Ising chain, with J₁, J₃, K and h

An infinite chain has spins σ = ±1. The energy is the sum over i of w = J₁σᵢ₋₁σᵢ + J₃σᵢ₋₃σᵢ + Kσᵢ₋₂σᵢ₋₁σᵢ − hσᵢ. Bound the least energy per site, E₀, over all sequences, for (J₁, J₃, K, h) = (3, 8, 6, 17), (−2, 3, −1, 1) and (3, 1, 4, 12).

A sequence is a walk v → v′ on 8 states, the last three symbols, and w(x) is the cost of appending x. For any function u, u(v′) − u(v) telescopes, so E₀ ≥ min [w + u(v′) − u(v)] over all steps. Any cycle's mean cost is an upper bound, and the best u reaches the minimum mean cycle.

For (3, 8, 6, 17), no step is cheaper than appending + to −+−, so E₀ ≥ −3 − 8 − 6 − 17 = −34. Howard's policy iteration chooses one step p from each state, at first the cheapest. It keeps the best cycle, reroutes the states that miss it, and solves u(v) = w − (cycle mean) + u(v′) along p. The next round takes the steps of least w + u(v′). The table gives each round's p, after rerouting, and its u.

v | w(+) | w(−) | p₁ | u₁ | p₂ | u₂ | p₃ | u₃ | p₄ | u₄
+++ | 0 | 0 | + | 0 | − | 4 | − | 4 | − | 0
++− | −18 | 18 | + | −46 | + | −7 | + | −7 | + | −23/2
+−+ | −12 | 12 | + | −28 | − | 0 | − | 0 | + | −5
+−− | −6 | 6 | + | −50 | − | 9 | + | −13 | + | −31/2
−++ | −16 | 16 | + | −16 | − | 20 | + | −1 | + | −9/2
−+− | −34 | 34 | + | −62 | + | −23 | + | −23 | + | −55/2
−−+ | −28 | 28 | + | −44 | + | 3 | + | −18 | + | −21
−−− | −22 | 22 | + | −66 | + | −8 | + | −29 | + | −63/2

Gaps are relative to the full range of the energy per site, from the minimum to the maximum mean cycle, 67/2.
Round 1: repeating (+) gives E₀ ≤ 0. The worst step, +++ → ++−, gives E₀ ≥ −46, a gap of 137%.
Round 2: repeating (−+) gives E₀ ≤ −11. The worst step, −++ → +++, gives E₀ ≥ −16 + 4 − 20 = −32, a gap of 63%.
Round 3: repeating (−+) gives E₀ ≤ −11. The worst step, +−+ → −++, gives E₀ ≥ −12 − 1 = −13, a gap of 6.0%.
Round 4: repeating (−+++) gives E₀ ≤ −23/2. Take u = u₄. Then no excess Δ = w + u(v′) − u(v) + 23/2 is negative:

v | u | Δ(+) | Δ(−)
+++ | 0 | 23/2 | 0
++− | −23/2 | 0 | 51/2
+−+ | −5 | 0 | 1
+−− | −31/2 | 0 | 3/2
−++ | −9/2 | 0 | 41/2
−+− | −55/2 | 0 | 115/2
−−+ | −21 | 0 | 33
−−− | −63/2 | 0 | 67/2

Δ vanishes along ++− → +−+ → −++ → +++ → ++−, which repeats (+++−), so E₀ = (−K − h)/2 = −23/2. No other cycle ties. A cheapest fault, …(+++−) +−+++− (+++−)…, pays 1 on +−+ → −+−. Now vary K alone. As E₀ is concave, certificates at the crossings and limits (not shown) prove the whole table.

a ground state | E₀ | range
(+) | K − 6 | K ≤ −5
(+−) | −11 | −5 ≤ K ≤ 5
(+++−) | (−17 − K)/2 | 5 ≤ K ≤ 59/3
(++−) | (4 − 3K)/3 | K ≥ 59/3

For (−2, 3, −1, 1), no step is cheaper than appending + to −++, so E₀ ≥ −2 − 3 − 1 − 1 = −7.

v | w(+) | w(−) | p₁ | u₁ | p₂ | u₂ | p₃ | u₃ | p₄ | u₄
+++ | −1 | 1 | + | 0 | − | 14/5 | − | 0 | − | 0
++− | 5 | −5 | − | −18 | − | 0 | − | −14/3 | − | −14/3
+−+ | 1 | −1 | − | −12 | − | 34/5 | − | 4 | + | 4/3
+−− | 3 | −3 | − | −14 | − | 16/5 | − | −10/3 | − | −10/3
−++ | −7 | 7 | + | −6 | − | 44/5 | + | −10/3 | + | −10/3
−+− | −1 | 1 | − | −12 | − | 6 | − | 4/3 | − | 4/3
−−+ | −5 | 5 | + | −10 | + | 28/5 | + | −14/3 | + | −14/3
−−− | −3 | 3 | + | −12 | + | 22/5 | + | −4 | + | −4

Gaps are relative to the full range, 8.
Round 1: repeating (+) gives E₀ ≤ −1. The worst step, +++ → ++−, gives E₀ ≥ 1 − 18 = −17, a gap of 200%.
Round 2: repeating (−−++−) gives E₀ ≤ −9/5. The worst step, −++ → +++, gives E₀ ≥ −7 + 14/5 − 44/5 = −13, a gap of 140%.
Round 3: repeating (−−−+++) gives E₀ ≤ −11/3. The worst step, +−+ → −++, gives E₀ ≥ 1 − 10/3 − 4 = −19/3, a gap of 33%.
Round 4: repeating (−−−+++) gives E₀ ≤ −11/3. Take u = u₄. Then no excess Δ = w + u(v′) − u(v) + 11/3 is negative:

v | u | Δ(+) | Δ(−)
+++ | 0 | 8/3 | 0
++− | −14/3 | 44/3 | 0
+−+ | 4/3 | 0 | 8/3
+−− | −10/3 | 16/3 | 0
−++ | −10/3 | 0 | 28/3
−+− | 4/3 | 8/3 | 0
−−+ | −14/3 | 0 | 44/3
−−− | −4 | 0 | 20/3

Δ vanishes along −−− → −−+ → −++ → +++ → ++− → +−− → −−−, which repeats (+++−−−), so E₀ = (J₁ − 3J₃)/3 = −11/3. No other cycle ties. A cheapest fault, …(+++−−−) ++++−−− (+++−−−)…, pays 8/3 on +++ → +++. Now vary K alone.

a ground state | E₀ | range
(+) | K | K ≤ −11/3
(+++−−−) | −11/3 | −11/3 ≤ K ≤ 17/3
(−) | 2 − K | K ≥ 17/3

For (3, 1, 4, 12), no step is cheaper than appending + to −+−, so E₀ ≥ −3 − 1 − 4 − 12 = −20.

v | w(+) | w(−) | p₁ | u₁ | p₂ | u₂
+++ | −4 | 4 | + | 0 | − | 12
++− | −18 | 18 | + | −24 | + | 0
+−+ | −12 | 12 | + | −10 | + | 10
+−− | −10 | 10 | + | −18 | + | 6
−++ | −6 | 6 | + | −2 | − | 14
−+− | −20 | 20 | + | −26 | + | −2
−−+ | −14 | 14 | + | −12 | + | 8
−−− | −12 | 12 | + | −20 | + | 4

Gaps are relative to the full range, 20.
Round 1: repeating (+) gives E₀ ≤ −4. The worst step, +++ → ++−, gives E₀ ≥ 4 − 24 = −20, a gap of 80%.
Round 2: repeating (++−) gives E₀ ≤ −8. Take u = u₂. Then no excess Δ = w + u(v′) − u(v) + 8 is negative:

v | u | Δ(+) | Δ(−)
+++ | 12 | 4 | 0
++− | 0 | 0 | 32
+−+ | 10 | 0 | 8
+−− | 6 | 0 | 16
−++ | 14 | 0 | 0
−+− | −2 | 0 | 36
−−+ | 8 | 0 | 12
−−− | 4 | 0 | 20

Δ vanishes along ++− → +−+ → −++ → ++−, which repeats (++−), so E₀ = (3J₃ − J₁ − 3K − h)/3 = −8. Other cycles, such as (+++−), have no excess either. In all, 5 steps on 4 states lie on such cycles. The largest eigenvalue of their adjacency matrix is the root 1.2207 of x⁴ − x − 1, whose logarithm, 0.199, is the residual entropy per site. Now vary h ≥ 0 alone.

a ground state | E₀ | range
(++−) | (−12 − h)/3 | 0 ≤ h ≤ 12
(+++−) | (−4 − h)/2 | 12 ≤ h ≤ 20
(+) | 8 − h | h ≥ 20